An acceptor in a spherical valence band without spin–orbit coupling under uniaxial strain

The Luttinger parameters are γ₁ = 1 and γ₂ = γ₃ = 0.4. With spin-1 matrices J, in effective atomic units, H = 1.3p² − 1.2(p·J)² + 0.25J_z² − 1/r. Enclose E, the lowest level with F_z = L_z + J_z = 1 and even parity, in the 3D continuum.

Bounds are rounded outwards (lower ones down, upper ones up). Gaps and percentages come from the printed numbers.

The bands' inverse masses are 0.2 and 2.6. At p = 0 the states J_z = 1, 0, −1 have energies 0.25, 0 and 0.25, so the lowest edge is E₀ = 0. The kinetic energy is ½p·Gp for a 9×9 matrix G, whose symmetric choice has eigenvalues −1 (×3), 1.4 (×5) and 5. The momenta commute, so 1.2iε_abc J_c can be added to G_ab for free, which makes them 0.2 (×8) and 7.4.

The kinetic energy is at least 0.1p², and the sector's lowest Coulomb level has n = 1, so E ≥ −1/(2·0.2·1²) ≥ −2.500. From above, the trial function e^(−λr) with nℓ, m, spin = 1s, 0, 1 has ⟨H⟩ = 0.5λ² − λ + 0.25, and λ = 1 gives E ≤ −0.25.

To prove E ≥ ε, show that H − ε has no negative eigenvalue. For a share t of the kinetic energy, write H − ε = [t(p² + λ²)/2 − 1/r] + W. The bracket is diagonal in the Sturmians, which are Coulomb functions with the common exponent λ and ⟨1/r⟩ = 1. Its entries are tλn − 1, with n = radial nodes + ℓ + 1, so only the first few are negative. W is a sum of squares ‖Xψ‖². Projecting each Xψ on a few Sturmians can only lower it, and leaves a finite matrix (Bazley–Fox).

Take t = 0.19, λ = 4.3 and ε = −1.757, so that W = ½p·(G − 0.19)p + diag(0.25045, 0.00045, 0.25045). Drop the last term, which is positive. Let c₁ to c₁₀ be ψ's coefficients on (nℓ, m, spin) = (1s, 0, 1), (2s, 0, 1), (3s, 0, 1), (3d, 2, −1), (3d, 1, 0), (3d, 0, 1), (4s, 0, 1), (4d, 2, −1), (4d, 1, 0), (4d, 0, 1). The bracket is nonnegative on all others, and on these it gives
  −0.183c₁² + 0.634c₂² + 1.451c₃² + 1.451c₄² + 1.451c₅² + 1.451c₆² + 2.268c₇² + 2.268c₈² + 2.268c₉² + 2.268c₁₀².
Projected on n ≤ 3, the term in p·(G − t)p adds
  1.567(c₁ + (√2/3)c₂ − (√3/3)c₃ + (160/81)c₄ − (80√2/81)c₅ + (80√6/243)c₆ − (1/3)c₇ + (80√6/243)c₈ − (80√3/243)c₉ + 0.3292c₁₀)²
  + 1.742(c₂ − (√2/2)c₇ + (80√3/81)c₈ − (40√6/81)c₉ + (40√2/81)c₁₀)²
  + 0.1022(c₄ − (40√2/107)c₅ + 0.3052c₆ + (√6/6)c₈ − 0.2158c₉ + 0.1246c₁₀)²
  + 0.03544(c₅ − 0.1571c₆ + (√6/6)c₉ − 0.06414c₁₀)²
  + 0.02814(c₆ + (√6/6)c₁₀)²
  + 0.08520(c₈ − (40√2/107)c₉ + 0.3052c₁₀)²
  + 0.02954(c₉ − 0.1571c₁₀)²
  + 0.02345(c₁₀)².
The sum has the diagonal 1.38, 2.72, 1.97, 7.67, 4.57, 2.51, 3.31, 8.49, 5.39, 3.33. Eliminating c₁₀ down to c₁ gives the pivots 3.33, 4.43, 4.51, 2.47, 2.36, 3.14, 3.04, 1.52, 0.993, 0.016. With no negative pivots, E ≥ −1.757.

Now every square is projected on n ≤ N + 1 and ℓ ≤ max ℓ + 1. The upper bound is Rayleigh–Ritz's on n ≤ N, with its own λ, and both are checked in interval arithmetic.
N | max ℓ | functions | λ | t | lower | upper | gap/binding | seconds, given λ
1 | 0 | 1 | 4 | 0.19 | −1.55 | −0.2 | 0.98 | 0.05
2 | 1 | 2 | 3.5 | 0.198 | −1.48 | −0.2 | 0.93 | 0.04
3 | 2 | 6 | 3.5 | 0.198 | −1.417 | −1.293 | 0.090 | 0.04
5 | 4 | 17 | 3.5 | 0.198 | −1.395 | −1.361 | 0.025 | 0.05
7 | 5 | 31 | 3.5 | 0.198 | −1.3887 | −1.3769 | 0.0085 | 0.05
10 | 6 | 64 | 3.5 | 0.198 | −1.3855 | −1.3807 | 0.0035 | 0.07
14 | 7 | 104 | 3.5 | 0.198 | −1.3840 | −1.38243 | 0.0011 | 0.09
20 | 8 | 200 | 3.5 | 0.198 | −1.38334 | −1.38283 | 3.7e-4 | 0.2
28 | 10 | 358 | 3.5 | 0.198 | −1.38309 | −1.382904 | 1.3e-4 | 0.4
40 | 13 | 634 | 3.5 | 0.198 | −1.382985 | −1.382921 | 4.6e-5 | 1
The binding energy obeys 1.382921 ≤ −E ≤ 1.382985, and relative gaps use its lower end. The earlier lower bounds fall short of the best upper one by 81% (heaviest mass) and 27% (the worked projection).

Keeping only the lowest angular momenta, at N = 20 and the same λ, with t searched afresh:
max ℓ | its weight in ψ at N = 40 (uncertified) | lower | upper
0 | 0.7661 | −1.50 | −0.2
2 | 0.2337 | −1.38339 | −1.38233
4 | 1.5e-4 | −1.38334 | −1.38283
6 | 9.8e-8 | −1.38334 | −1.38283

The best Ritz function's moments (uncertified), with the first trial's in brackets, are ⟨1/r⟩ ≈ 3.23 (1.00), ⟨r⟩ ≈ 0.524 (1.50), ⟨p²⟩ ≈ 15.2 (1.00), ⟨J_z⟩ ≈ 0.661 (1.00) and ⟨J_z²⟩ ≈ 0.919 (1.00).

Varying the coefficient of J_z²:
coefficient of J_z² | binding at least | at most
0 | 1.6141 | 1.6144
0.125 | 1.4981 | 1.4984
0.25 | 1.3829 | 1.3830
0.5 | 1.1552 | 1.1555
1 | 0.7171 | 0.7177

The sector's lowest level of H + gJ_z² is concave in g, and its slope is the mean ⟨J_z²⟩. So the chords between lower bounds at ±g and E ≤ −1.382921 enclose that mean.
g | lower at g | lower at −g | mean ≥ | ≤
0.07 | −1.318846 | −1.447420 | 0.9153 | 0.9215
0.007 | −1.376570 | −1.389416 | 0.907 | 0.928
0.0008 | −1.382264 | −1.383720 | 0.82 | 1.00